Two-dimensional CH⁶⁺ at a bond length of 0.15: finding a lower bound with a short, complete proof

An electron moves in the xz plane around two fixed nuclei on the z axis: A, of charge 6, at z = −0.075, and B, of charge 1, at z = 0.075. Its distances are a from A and b from B. E is the ground-state energy. In atomic units, without the constant Coulomb energy between A and B,
  H = −∇²/2 + V, with V = −6/a − 1/b.
A large variational calculation gives E ≈ −79.6038 (computed), and the continuum starts at 0. The task is to prove a lower bound without a basis set.

Use the elliptic coordinates λ = 20(a + b)/3 and μ = 20(a − b)/3, and let p = λ² − μ², so that λ ≥ 1, −1 ≤ μ ≤ 1 and V = 200μ/(3p) − 280λ/(3p). The lowest state is unique and has no nodes, so it is a function of λ and μ. With Δ = ∇²,
  |∇λ|² = 1600(λ² − 1)/(9p), |∇μ|² = 1600(1 − μ²)/(9p), ∇λ·∇μ = 0, Δλ = 1600λ/(9p), Δμ = −1600μ/(9p).

The local energy of φ = exp(−S) is
  W = Hφ/φ = V + ΔS/2 − |∇S|²/2.
For any state ψ of this form, integration by parts gives ⟨ψ|H − W|ψ⟩ = ∫|∇ψ − ψ∇φ/φ|²/2 ≥ 0, so E ≥ inf W (Barta's inequality). Here S must be finite inside the region. It may have cusps, but no kink across a line, which would add a delta function to W. To be checked by hand, the proof must be short, so allow at most 20 terms in the numerator of W minus a constant, as one fraction in λ and μ. Limits are for ε → 0⁺. Proved bounds are rounded outwards.

A beam search adds simple terms to S one at a time, within that limit, with constants sized from the variational calculation. At each step it keeps up to three forms of S, judged by their gap to the computed E and the length of the numerator, and in all it tries about 50. The steps below retrace the start of the winning form, and show in hindsight that all but the last fall short of the final bound. Each new term is compared with others that are picked afterwards, from those that do clearly worse, or from the best few of those that are too long for the search.

Start with S = αλ + βμ, for which
  W = −800α²(λ² − 1)/(9p) − 800β²(1 − μ²)/(9p) + 40(20α − 21)λ/(9p) + 200(3 − 4β)μ/(9p).
A search over simple configurations finds a few that bound inf W from above.
  At λ = 1 + ε, μ = −1 (at A), εW tends to C₁ = 400α/9 + 400β/9 − 80, which must not be negative.
  At λ = 1.5, μ = 1 (on the axis, 0.038 from B), W is W₁ = −800α²/9 + 320α/3 − 640β/9 − 176/3.
So inf W ≤ W₁ + 8C₁/5 = −800α²/9 + 1600α/9 − 560/3 = −880/9 − 800(α − 1)²/9. Whatever the coefficients, that is at most −97.

Some candidates for a term γf, with all the coefficients optimized (computed):
  f | terms in the numerator | best γ | inf W
  μ⁴ | 10 | −0.027 | −86.1
  μ²/(3 + λ) | 24 | −0.26 | −83.0
  ln(3 + λ² − μ²) | 22 | 0.18 | −86.6
  ln(1 + μ²) | 13 | −0.11 | −82.7
The winning form has f = ln(1 + μ²), for which Δf = (3200(1 − 2μ²)/(1 + μ²) + 6400(μ⁴ − μ²)/(1 + μ²)²)/(9p), so that S = αλ + βμ + γ ln(1 + μ²).
The winning form has two more terms, μ⁴ and μ³, which raise inf W to about −80.7 (computed). But no short proof is found beyond this step, so stop here.
This step's optimum has α ≈ 0.943, β ≈ 0.750 and γ ≈ −0.110. To leave room to round the coefficients, aim for E ≥ −83. The best bound proved along the way is E ≥ −80.8, with S = 93λ/100 + 81μ/100 − ln(1 + μ²)/16 − 7μ⁴/400 − μ³/50, but its proof is not short enough to check by hand.

Round the coefficients to fractions one at a time, optimizing the rest again. Repeat with larger denominators, and keep the shortest proof found. With S = 0.945λ + 0.75μ − 0.11 ln(1 + μ²),
  p(V + 83) = 83λ² − 280λ/3 + 200μ/3 − 83μ²
  pΔS/2 = 84λ − 200μ/3 − 176(1 − μ²)/(9(1 + μ²)) + 176μ²/(9(1 + μ²)) + 352μ²(1 − μ²)/(9(1 + μ²)²)
  p|∇S|²/2 = 3969(λ² − 1)/50 + 800(1 − μ²)(0.75 − 0.22μ/(1 + μ²))²/9
The variables separate, as p(W + 83) = F + G with
  F = 3969/50 − 28λ/3 + 181λ²/50
  G = −83μ² − 176(1 − μ²)/(9(1 + μ²)) + 176μ²/(9(1 + μ²)) + 352μ²(1 − μ²)/(9(1 + μ²)²) − 800(1 − μ²)(0.75 − 0.22μ/(1 + μ²))²/9
Numerically, F is lowest near λ = 1.29, at 73.36, and G near μ = −1.00, at −73.22. As p > 0, it is enough to prove F ≥ 73.3 and G ≥ −73.3.
Clearing the denominators of F,
  N = 150(F − 73.3) = 912 − 1400λ + 543λ²
Put λ = 1 + w, with w ≥ 0. Then
  N = 55 − 314w + 543w²
Rounding each coefficient down gives N ≥ 5Q, where
  Q = 11 − 64w + 108w²
    Its terms come closest to cancelling near w = 0.32, so try simple squares, including some that are small there, and choose among them by linear programming:
    = 11(1 − 3w)² + 2w + 9w²
Clearing the denominators of G,
  M = 450(1 + μ²)²(73.3 + G) = 1685 + 13200μ + 30584μ² − 17279μ⁴ − 13200μ⁵ − 14850μ⁶
Put μ = 2v − 1, with 0 ≤ v ≤ 1. Then
  M = 140 + 88496v − 655360v² + 1872928v³ − 2784464v⁴ + 2428800v⁵ − 950400v⁶
    = 18300v(2 − 7v + 5v²)² + 2(1 − v)(17 + 16000v³)(2 − 5v)² + 16100v(1 − 4v + 3v²)²(1 − v) + 4v²(1 − v²)(91 + 1375v²) + 4 + 12v + 46v² + 78v³
In the final forms, every term is a product of squares and of factors that are nonnegative in the allowed ranges, so W ≥ −83 everywhere, and E ≥ −83.